A screened interlayer exciton in a magnetic field

For layers 0.25 apart with screening length r₀ = 10, the attraction is modelled as v = ∫₀^∞ e^(−t) dt/√(r² + 0.0625 + 100t²). In excitonic units the relative motion in the continuum plane has H = −½∇² + V, with V = −v + 0.00125r² for equal masses and zero pseudomomentum in a field B = 0.1. Enclose E, the lowest level with angular momentum m = 0.

Bounds are rounded outwards (lower ones down, upper ones up), and coefficients so as to lower each tangent and raise the parabola. Gaps and percentages come from the printed numbers.

Near 0, v ≈ 0.3829, and far out v ≈ 1/r − (3201/32)/r³. Since V ≥ −1/r, the Coulomb level with no nodes, n = 1/2, gives E ≥ −1²/(2·0.5²) = −2. V is convex in 1/r, so it lies above its tangent at r = 1.6, −0.1133 − 0.1464/r. Hence E ≥ −0.1133 − 0.1464²/(2·0.5²) ≥ −0.1562. V is concave in r², so it lies below the parabola −0.1899 + 0.005029r² that touches at r = 3.2. Its frequency is ω = √0.010058, so E ≤ −0.1899 + ω ≤ −0.0896.

The positive function ψ = (r + 3.7)^(2.257) exp(−0.67r) has
  Hψ/ψ = V − 0.22445 + 0.03/r + 1.81719/(r + 3.7) − 1.4185245/(r + 3.7)².
Interval arithmetic shows that this exceeds −0.121 everywhere, so by Barta's theorem E does too.
Some values, each from the unrounded v:
r | r·v | V | tangent | parabola | Hψ/ψ
0.08 | 0.0303 | −0.378 | −1.94 | −0.190 | 0.154
0.3 | 0.102 | −0.340 | −0.601 | −0.189 | −0.0983
0.7 | 0.195 | −0.278 | −0.322 | −0.187 | −0.120
1 | 0.248 | −0.247 | −0.260 | −0.185 | −0.119
2 | 0.378 | −0.184 | −0.187 | −0.170 | −0.118
3 | 0.469 | −0.145 | −0.162 | −0.145 | −0.120
4 | 0.537 | −0.114 | −0.150 | −0.109 | −0.119
7 | 0.673 | −0.0349 | −0.134 | 0.0565 | −0.0976
10 | 0.754 | 0.0496 | −0.128 | 0.313 | −0.0468

Temple's E ≥ ⟨H⟩ − variance/(ρ − ⟨H⟩) needs a floor ρ under all but one level of m = 0. The tangent at r = 4.3, with n = 3/2, gives 0.0126 − 0.51²/(2·1.5²) ≥ −0.0452. Counting nodes in a staircase below V gives ρ = 0.029. The trial φ = (1 + 0.56r)exp(−0.56r) has Hφ = (0.3136 − 0.087808r)exp(−0.56r) + Vφ, so ⟨H⟩ ≈ 0.05226667 − 0.18103233 + 0.01328656 = −0.11547910, the first term being kinetic, with variance 1.618e-4. Subtracting 1.618e-4/0.1445 gives E ≥ −0.1166.

Lehmann's and Ritz's bounds from (1 + αr)exp(−αr), with a geometric sequence of α chosen afresh in each row. The moments (uncertified) are Ritz's, and the variance is that of the mixture with the highest Temple bound. Gaps are relative to the last ⟨v⟩.
functions | first α | ratio | ⟨r⟩ | ⟨v⟩ | variance | lower | upper | gap/⟨v⟩ | seconds, given the α
1 | 0.56 | – | 2.78 | 0.181 | 1.6e-4 | −0.1166 | −0.1154 | 0.0067 | 0.06
2 | 0.39 | 1.2 | 2.78 | 0.180 | 1.2e-4 | −0.11607 | −0.11583 | 0.0013 | 0.02
3 | 0.75 | 1.2 | 2.75 | 0.181 | 3.2e-5 | −0.11605 | −0.11594 | 6.1e-4 | 0.02
5 | 0.4 | 1.2 | 2.75 | 0.180 | 9.9e-6 | −0.1159747 | −0.1159684 | 3.5e-5 | 0.03
8 | 0.4 | 1.3 | 2.75 | 0.180 | 8.6e-8 | −0.11597070 | −0.11597012 | 3.2e-6 | 0.05
12 | 0.7 | 1.2 | 2.75 | 0.180 | 6.2e-9 | −0.115970206 | −0.115970176 | 1.7e-7 | 0.07

So −0.115970206 ≤ E ≤ −0.115970176. Half of the variance comes from r < 3.5 with one function, and from r < 8.2 with 12. Relative to ⟨v⟩, the earlier lower bounds fall short of the best upper one by 1050% (Coulomb), 22% (tangent) and 2.8% (Barta).

Some low levels:
m, level | tangent | parabola | lower | upper
0, 1 | −0.1562 | −0.0896 | −0.11598 | −0.11597
1, 1 | −0.0452 | −0.0078 | −0.01965 | −0.01964
0, 2 | −0.0452 | 0.057 | 0.03183 | 0.03184
2, 1 | 0.0249 | 0.057 | 0.04995 | 0.04996
1, 2 | 0.0249 | 0.1164 | 0.09861 | 0.09863
0, 3 | 0.0249 | 0.1733 | 0.14831 | 0.14842
So 2p lies at least 0.0514 below 2s.